Delsarte–Yudin and Cohn–Woo three-point bounds for 11 particles on the sphere S⁵ with the Riesz repulsion 1/r⁴

N = 11 classical particles lie on the unit sphere in ℝ⁶, and r is the chord between two. The energy E sums 1/r⁴ over all 55 pairs, and E₀ is its minimum.

Bounds are rounded outwards (lower ones down, upper ones up). The percentages that pairs and triples leave or close come from the printed bounds.

With t = x·y = 1 − r²/2, a pair has f(t) = 1/(2 − 2t)². The zonal polynomials of S⁵ are P₁ = t, P₂ = (6t² − 1)/5, P₃ = (8t³ − 3t)/5, P₄ = (80t⁴ − 48t² + 3)/35, … By the addition theorem, each structure factor S_k = 1 + (2/11) Σ_pairs P_k(t) is a sum of squares. For h = Σ c_k P_k,
E = 60.5 c₀ − 5.5 h(1) + Σ_pairs (f − h) + 5.5 Σ_(k≥1) c_k S_k,
so E₀ ≥ 60.5 c₀ − 5.5 h(1) if h ≤ f and c₁, c₂, … ≥ 0.

Where should h touch f? The uniform moments are ⟨t^j⟩ = 0, 1/6, 0, … If S₁ to S_m vanished, a particle's 10 partners would have Σ t^j = 11⟨t^j⟩ − 1 = −1, 5/6, −1, … up to j = m. Rule m, the Gauss or Radau quadrature for these sums, puts w partners at each root t of a polynomial. As f's derivatives are nonnegative, its Hermite interpolant there is an h ≤ f. Each has c_k ≥ 0, and proves E₀ ≥ 5.5 Σ w f. The last column is the rule's own 1 + Σ w P_(m+1)(t), which no real configuration can make negative. All entries are calculated from the unrounded t and w.
m | polynomial | t (w) | f(t) | lower bound | S_(m+1)
1 | 10t + 1 | −1/10 (10) | 0.2066 | 11.36 | −0.88
2 | (t + 1)(54t + 1) | −1 (0.83), −0.019 (9.17) | 0.06250, 0.2410 | 12.439 | 0.27
At m = 3, 24t² + 30t + 1 has a root outside (−1, 1). Rule 2 has S₄ = 2.6, S₅ = 0.097, S₆ = 1.4, S₇ = 0.23, S₈ = 2.1, and nothing negative up to k = 14, so by duality those degrees add nothing.

For an explicit h of degree 2, round the nodes to −1, 0, 0 (doubled where h is tangent). Calculated unrounded and shown to 5 decimals, f's divided differences are
order 0: 0.0625, 0.25, 0.25
order 1: 0.1875, 0.5
order 2: 0.3125
h = 0.0625 + 0.1875(t + 1) + 0.3125(t + 1)t
= 0.25 + 0.5t + 0.3125t²
= 0.30208 + 0.5 P₁ + 0.26042 P₂.
Here f − h = (t + 1)t² f⁽³⁾(ξ)/6 ≥ 0, h(1) = 1.0625 and E₀ ≥ 12.43.

Could real particles follow rule 2? Call its shells A, B. The polynomials ℓ_a = Σ ℓ_ak P_k that are 1 on shell a and 0 on the others are −0.0189 − 1.0189 P₁, 1.0189 + 1.0189 P₁. Sums of their products would be uniform averages, so a pair in shell c, at t, would carry 11 Σ ℓ_ak ℓ_bk P_k(t)/n_k − ℓ_a(1)δ_bc − ℓ_b(1)δ_ac triangles with the other sides a and b, where n_k = 1, 6 counts harmonics. The table uses the unrounded t and ℓ.
ab on c | Gram determinant | count
AA on A | −4 | 0.176
AB on A | −1.037 | −0.346
BB on A | −0.001 | 9.516
AA on B | −1.037 | −0.031
AB on B | −0.001 | 0.862
BB on B | 0.999 | 7.308
The count is negative for AB on A and AA on B. The count is positive, although a negative determinant forbids the triangle, for AA on A, BB on A and AB on B.

For three distinct particles x, y, z let u = x·y, v = x·z, p = y·z − uv and q = (1 − u²)(1 − v²). The zonal polynomials of the azimuths about x become Q₀ = 1, Q₁ = p, Q₂ = (5p² − q)/4, Q₃ = (7p³ − 3pq)/4, Q₄ = (21p⁴ − 14p²q + q²)/8, Q₅ = (33p⁵ − 30p³q + 5pq²)/8, … Averaged over triples, M_k[i, j] = 9⟨u^i v^j Q_k⟩ + ⟨u^(i+j) (1 − u²)^k⟩ is positive semidefinite, by the same addition theorem, and the Gram determinant requires q ≥ p². A semidefinite program adds this up to total degree D, and interval arithmetic verifies its bound.
D | moments | nearest shells t (w) with w > 0.06, uncertified | lower bound | seconds
4 | 10 | −1 (0.8), −0.28 (0.3), −0.01 (8.9) | 12.4858 | 0.2
6 | 22 | −0.97 (0.9), −0.1 (1.3), 3×10⁻⁵ (7.8) | 12.5208 | 0.3
8 | 40 | −1 (0.3), −0.98 (0.5), −0.52 (0.3), −0.01 (8.9) | 12.5540 | 0.6
10 | 66 | −1 (0.8), −0.38 (0.6), 0 (8.6) | 12.5591 | 1.8
12 | 101 | −1 (0.8), −0.38 (0.6), 0 (8.6) | no gain | 2.8
14 | 146 | −1 (0.8), −0.38 (0.6), 0 (8.6) | no gain | 8.2

The best of 1000 numerical descents has, numerically, 2 kinds of site (8 + 3). Its pairs lie at t = −1 (×4), −1/2 (×3), 0 (×48), where f = 0.06250, 0.1111, 0.2500. Its verified energy gives 12.5591 ≤ E₀ ≤ 12.5834. Pairs alone leave 1.1% of the upper bound. Triples close 32.4% of that at D = 4, 56.6% at D = 6, 79.6% at D = 8, 83.2% at D = 10, 83.2% at D = 12 and 83.2% at D = 14, leaving 0.19%.

At D = 6 the gain over pairs (uncertified) falls to 23% without M₁ and 35% without M₂. It stays above 95% without any one of q ≥ p², M₀ and M₃. At D = 10, S₁ to S₄ are 0, 0.028, 0.32, 2.5 in the relaxed optimum (where 0 means under 10⁻⁴) and 0, 0.036, 0.33, 2.4 in the trial. On the trial, the certificate's slack comes from M₂ (97%) and smaller terms (3%). No pair's slack can exceed the gap, so interval bounds on it show that a ground state has every r in [0.74, 0.85] or [1.18, 2].